Cutting a C₂₂H₁₆ cation with four hexagons into fragments: lower bounds in the Hubbard model

The neutral parent is C₂₂H₁₆, with the SMILES C=Cc1cccc2c1cc(-c1ccccc1)c1ccccc12. Its 22 carbons, numbered in that order, have one π orbital each, and the 25 bonds are 1–2–…–16, 17–18–19–20–21–22, 3–8, 7–22, 10–17, 11–16 and 17–22. The Hamiltonian is H = −t Σ hᵢⱼ + U Σ nᵢ↑nᵢ↓, where hᵢⱼ = Σσ (c†ᵢσ cⱼσ + h.c.) hops along a bond. Here t = 1 and U = 2, so energies are in units of t.

We bound E₀, the lowest energy of this finite lattice model with 21 π electrons, using interacting pieces of at most six atoms.

Bounds are rounded outwards (lower ones down, upper ones up, after a tiny safety margin that can shift even round values), unless marked “about”. Gaps and percentages come from the printed numbers.

From above, the best determinant found gives −19.880 and a matrix-product state of bond dimension 300 gives E₀ ≤ −21.240, with a hopping energy of −28.4. For a lower bound, put xᵢ = nᵢ − 1 and qᵢ = xᵢ²/2. Since Σxᵢ = −1, the on-site terms equal 2Σqᵢ − 1, and any multiple μ(Σxᵢ + 1) can be subtracted. If H is cut into pieces, E₀ is at least the sum of their lowest eigenvalues, each taken over all electron numbers N and spins S (Anderson's bound).

Start with the bonds. Each term is shared equally among those of the 25 pieces that contain it. Here μ = −2.4, which leaves a constant of 1.4. Like pieces share a row.

piece | how many | N, S | energy ≥
−h₁₂ + 2q₁ + q₂ + 2.4x₁ + 1.2x₂ | 1 | 1, 1/2 | −2.110
−h₂₃ + q₂ + (2/3)q₃ + 1.2x₂ + 0.8x₃ | 9 | 2, 0 | −1.653
−h₃₈ + (2/3)(q₃ + q₈) + 0.8(x₃ + x₈) | 6 | 2, 0 | −1.695
−h₄₅ + q₄ + q₅ + 1.2(x₄ + x₅) | 9 | 1, 1/2 | −1.701

So E₀ ≥ 1.4 − 2.110 − 9×1.653 − 6×1.695 − 9×1.701 = −41.066. The pieces' ground states disagree: ⟨q₄⟩ is 0.206 in {3, 4} but 0.250 in {4, 5} (the symmetry-averaged trial state has 0.183). Moving a little of a term to the piece where it contributes the higher energy raises the sum.

The next table tunes the shares, then adds a free-electron piece that spans the whole graph (its minimum is −Σ|one-electron levels|), and then lets overlapping pieces trade terms Sᵢ·Sⱼ, xᵢxⱼ and longer hops that cancel in the sum. Each entry has its own tuned μ. A piece that lies inside a larger one is dropped. A linking piece is a bond that those rings miss, with its neighbours if that makes at most six.

pieces | how many | atoms in each | equal | tuned | free piece | trades | gap/hopping energy | seconds
bonds | 25 | 2 | −39.80 | −39.51 | −27.45 | −27.45 | 22% | 5.4
stars (an atom and its neighbours) | 21 | 3–4 | −25.72 | −24.32 | −24.09 | −23.72 | 8.7% | 11
connected triples | 35 | 3 | −28.20 | −27.03 | −24.84 | −24.49 | 11% | 16
hexagons with linking pieces | 6 | 5–6 | −24.54 | −23.88 | −23.07 | −22.71 | 5.2% | 31
connected sets of four | 58 | 4 | −28.64 | −23.94 | −23.73 | −22.95 | 6.0% | 140
bonds with all their neighbours | 24 | 4–6 | −26.03 | −23.74 | −23.53 | −22.37 | 4.0% | 93

For the bonds with all their neighbours, the three steps remove 48%, 4% and 24% of the equal shares' gap. Without the free piece, the tuned bonds do worse than simply dropping U, which gives about −29.84.

Here is a whole certificate on the hexagons with linking pieces, with the shares from the column “free piece” rounded. Here μ = −0.7, which leaves a constant of −0.3. A piece's slack is its mean in the trial state less its bound.

piece | copies | N, S | energy ≥ | slack
−0.9h₁₂ − 0.8h₂₃ − 0.35h₃₄ − 0.3h₃₈ + 2(q₁ + q₂) + 1.45q₃ + 0.3q₄ + 0.35q₈ + 0.65(x₁ + x₂) + 0.25x₃ + 0.1x₄ + 0.05x₈ | 1 | 4, 0 | −2.014 | 0.180
−0.45h₃₄ − 0.2(h₃₈ + h₇₈) − 0.9h₄₅ − 0.85h₅₆ − 0.5h₆₇ + 0.55q₃ + 1.7q₄ + 2(q₅ + q₆) + 1.5q₇ + 0.65q₈ + 0.35x₃ + 0.5x₄ + 0.6(x₅ + x₆) + 0.4x₇ + 0.25x₈ | 1 | 5, 1/2 | −2.517 | 0.303
−0.2h₇₈ − 0.1(h₇,₂₂ + h₁₀,₁₇ + h₁₇,₂₂) − 0.45h₈₉ − 0.3h₉,₁₀ + 0.5q₇ + q₈ + 1.7q₉ + 0.4q₁₀ + 0.35(q₁₇ + q₂₂) + 0.15(x₇ + x₂₂) + 0.25x₈ + 0.45x₉ + 0.2x₁₀ + 0.1x₁₇ | 1 | 5, 1/2 | −0.897 | 0.309
−0.3(h₉,₁₀ + h₁₀,₁₇) − 0.55h₁₀,₁₁ − 0.25(h₁₁,₁₂ + h₁₁,₁₆) + 0.3(q₉ + q₁₇) + 1.6q₁₀ + 1.25q₁₁ + 0.05(q₁₂ + q₁₆) + 0.1(x₉ + x₁₁) + 0.3x₁₀ + 0.05x₁₇ | 1 | 6, 0 | −1.218 | 0.228
−0.55(h₁₁,₁₂ + h₁₁,₁₆) − 0.95(h₁₂,₁₃ + h₁₃,₁₄ + h₁₄,₁₅ + h₁₅,₁₆) + 0.75q₁₁ + 1.95(q₁₂ + q₁₆) + 2(q₁₃ + q₁₄ + q₁₅) + 0.55x₁₁ + 0.65(x₁₂ + x₁₆) + 0.7(x₁₃ + x₁₄ + x₁₅) | 1 | 6, 0 | −4.289 | 0.092
−0.6h₁₇,₁₈ − 0.3h₁₇,₂₂ − 0.9h₁₈,₁₉ − 0.95h₁₉,₂₀ − 0.85h₂₀,₂₁ − 0.5h₂₁,₂₂ + 1.35q₁₇ + 2(q₁₈ + q₁₉ + q₂₀ + q₂₁) + 1.65q₂₂ + 0.45(x₁₇ + x₂₂) + 0.65(x₁₈ + x₁₉ + x₂₀ + x₂₁) | 1 | 6, 0 | −3.265 | 0.265
−0.1(h₁₂ + h₄₅ + h₁₈,₁₉) − 0.2(h₂₃ + h₃₄ + h₁₁,₁₂ + h₁₁,₁₆) − 0.5(h₃₈ + h₆₇ + h₂₁,₂₂) − 0.15(h₅₆ + h₂₀,₂₁) − 0.6(h₇₈ + h₁₀,₁₇ + h₁₇,₂₂) − 0.9h₇,₂₂ − 0.55h₈₉ − 0.4(h₉,₁₀ + h₁₇,₁₈) − 0.45h₁₀,₁₁ − 0.05(h₁₂,₁₃ + h₁₃,₁₄ + h₁₄,₁₅ + h₁₅,₁₆ + h₁₉,₂₀) + 0.05(x₁ + x₂ + x₁₁ + x₁₂ + x₁₆ + x₁₈ + x₁₉ + x₂₀ + x₂₁) + 0.1(x₃ + x₄ + x₅ + x₆ + x₁₇ + x₂₂) + 0.15(x₇ + x₈ + x₉) + 0.2x₁₀ | 1 | free | −8.662 | 0.543

So E₀ ≥ −0.3 − 2.014 − 2.517 − 0.897 − 1.218 − 4.289 − 3.265 − 8.662 = −23.162. The slacks add up to 1.920, which is this certificate's gap up to rounding, and 28% of that lies in the free piece. The best entry in the table of all the cuts gives −22.37 ≤ E₀ ≤ −21.240.